Seven quantum particles joined as a network of 8 bonds: bounds from springs

Seven distinguishable particles of mass 1, except that number 7 has mass 10, move in the three-dimensional continuum at zero total momentum. They are bonded along 14, 15, 24, 25, 34, 35, 36, 67, and H = Σpᵢ²/2mᵢ + Σ_bonds v(r), with ħ = 1. Bound the ground-state energy E for v = √r and v = r⁴.

Bounds are rounded outwards (lower ones down, upper ones up), and the constants in their formulas in the safe direction. Percentages come from the printed numbers.

If the kinetic energy is at least Σap², with each p conjugate to its bond, then E is at least the sum of the lowest levels e(a) of ap² + v. The naive split divides each particle's 1/2m equally among its bonds. Any springs kr²/2 on the bonds give a split that wastes nothing: if their ground state has ⟨r²⟩ = (3/2)D on a bond, then a = kD²/2 and p = Σₗ⟨rₗ·r⟩pₗ/⟨r²⟩ (optimized Hall–Post). In the tables D, a and e are rounded down in turn, and sums count each bond of a row. For k = 1 the normal modes' z = ω² solve (z − 2)(z − 3)(10z⁴ − 101z³ + 309z² − 292z + 32) = 0, and are 0.1256, 1.511, 2, 3, 3.207, 5.256, so Σω = ΣD ≈ 8.813.
bonds | naive a | D | a
14, 15, 24, 25 | 1/4 + 1/6 = 5/12 | 1.13115 | 0.63975
34, 35 | 1/6 + 1/6 = 1/3 | 1.08408 | 0.58761
36 | 1/6 + 1/4 = 5/12 | 1.20652 | 0.72784
67 | 1/4 + 1/20 = 3/10 | 0.91416 | 0.41784

For v = √r, scaling gives e(a) ≥ 1.83339 a^(1/5). The best springs obey k ∝ 1/D^(3/4), solved by iteration (0.06 s) and rounded.
bond | naive e | e at k = 1 | tuned k | D | a | e
14 (×4) | 1.538 | 1.67670 | 0.8 | 1.26242 | 0.63748 | 1.67551
34 (×2) | 1.471 | 1.64843 | 0.83 | 1.19648 | 0.59409 | 1.65205
36 | 1.538 | 1.72052 | 0.75 | 1.36450 | 0.69819 | 1.70627
67 | 1.441 | 1.53977 | 1 | 0.93345 | 0.43566 | 1.55268
Summing over bonds gives E ≥ 12.073 (naive), 13.26395 (k = 1) and 13.26509 (tuned k). Parabolas α + 0.22 kr²/2 that touch v lie above it, so envelope theory gives Σα + (3/2)Σω ≤ 8.419 + 11.975 × √0.22, and E ≤ 14.036. A Gaussian with variances sD has ⟨H⟩ ≤ 2.9936/s + 10.354 s^(1/4), so E ≤ 13.325 at s = 1.12. Write it as exp(−ρ²/4s). Any function of this hyperradius ρ sees at most −0.66525∇² + 5.0799 √ρ in 18 dimensions, the operator that reproduces those terms, so E ≤ 13.313.
Thus 13.26509 ≤ E ≤ 13.313. Relative to the best upper bound, the three splits fall short by 9.3%, 0.37% and 0.36%, and the envelope misses by 5.4%. Tuning the springs closes 2% of the gap left at k = 1.

For v = r⁴, scaling gives e(a) ≥ 3.79967 a^(2/3). The best springs obey k ∝ D, solved by iteration (0.06 s) and rounded.
bond | naive e | e at k = 1 | tuned k | D | a | e
14 (×4) | 2.119 | 2.8211 | 0.95 | 1.16230 | 0.64169 | 2.8268
34 (×2) | 1.826 | 2.6656 | 0.92 | 1.12483 | 0.58201 | 2.6487
36 | 2.119 | 3.0744 | 1 | 1.22403 | 0.74912 | 3.1341
67 | 1.702 | 2.1236 | 0.81 | 0.99915 | 0.40431 | 2.0775
Summing over bonds gives E ≥ 15.949 (naive), 21.8136 (k = 1) and 21.8162 (tuned k). Parabolas α + 3.78 kr²/2 that touch v lie below it, so envelope theory gives Σα + (3/2)Σω ≥ −6.215 + 12.779 × √3.78, and E ≥ 18.630. A Gaussian with variances sD has ⟨H⟩ ≤ 3.1950/s + 156.47 s², so E ≤ 22.092 at s = 0.217. Functions of its hyperradius see at most −0.71000∇² + 0.43464 ρ⁴ in 18 dimensions, so E ≤ 22.019.
Thus 21.8162 ≤ E ≤ 22.019. Relative to the best upper bound, the three splits fall short by 28%, 0.93% and 0.92%, and the envelope misses by 15%. Tuning the springs closes 1% of the gap left at k = 1.